IMS localization for one electron and a row of nuclei

(a) One electron has H = −∇² − Σ2Zᵢ/rᵢ in Rydberg units, with fixed charges Z = (2, 3, 3) on a line at x = (0, 3, 6). Enclose its lowest energy E₀, without the nuclei's repulsion.
(b) As in (a), with x = (0, 4, 8).
(c) As in (a), with x = (0, 16, 32).

Bounds are rounded outwards (lower ones down, upper ones up), and each ramp's cost is rounded up. Percentage gaps come from the rounded numbers as printed.

(a) Sharing the kinetic energy in proportion to the charges gives the united atom's energy. The united atom gives E₀ ≥ −(2 + 3 + 3)² = −64. To use the distances, write H = ΣJHJ − Σ|∇J|² for cut-offs J on overlapping slabs, with ΣJ² = 1. A cosine ramp of width w costs π²/(4w²) < 5/(2w²), and a slab pays for its narrower ramp. With the kinetic energy a slab's own nucleus gives at least −Z², and each other one at least −2Z over its distance from the slab.

With the ramps on [3/2, 5/2] and [4, 5], the slabs give
  around x = 0: −4 − 12 − 12/7 − 5/2 = −283/14 > −20.3
  around x = 3: −9 − 8/3 − 6 − 5/2 = −121/6 > −20.2
  around x = 6: −9 − 1 − 6 − 5/2 = −37/2 = −18.5
and E₀ is at least the least of these.

The 1s state of charge Z has ⟨1/r⟩ = 1/R − (1/R + Z)e^(−2ZR) about a point at distance R. The 1s state at x = 3 gives E₀ ≤ −9 − 4/3 + 40e^(−18)/3 − 2 + 20e^(−18) < −12.3.

So −20.3 ≤ E₀ ≤ −12.3, a gap of 65% of the upper bound's size.

(b) The united atom gives E₀ ≥ −(2 + 3 + 3)² = −64.

With the ramps on [2, 13/4] and [21/4, 13/2], the slabs give
  around x = 0: −4 − 8 − 24/19 − 8/5 = −1412/95 > −14.9
  around x = 4: −9 − 2 − 4 − 8/5 = −83/5 = −16.6
  around x = 8: −9 − 16/21 − 24/5 − 8/5 = −1697/105 > −16.2
and E₀ is at least the least of these.

The 1s state at x = 4 gives E₀ ≤ −9 − 1 + 13e^(−24) − 3/2 + 39e^(−24)/2 < −11.4.

So −16.6 ≤ E₀ ≤ −11.4, a gap of 46% of the upper bound's size.

(c) The united atom gives E₀ ≥ −(2 + 3 + 3)² = −64.

With the ramps on [11, 14] and [22, 25], the slabs give
  around x = 0: −4 − 3 − 1/3 − 5/18 = −137/18 > −7.62
  around x = 16: −9 − 4/11 − 6/7 − 5/18 = −14551/1386 > −10.50
  around x = 32: −9 − 2/11 − 1 − 5/18 = −2071/198 > −10.46
and E₀ is at least the least of these.

The 1s state at x = 16 gives E₀ ≤ −9 − 1/4 + 49e^(−96)/4 − 3/8 + 147e^(−96)/8 < −9.62.

So −10.50 ≤ E₀ ≤ −9.62, a gap of 9.1% of the upper bound's size.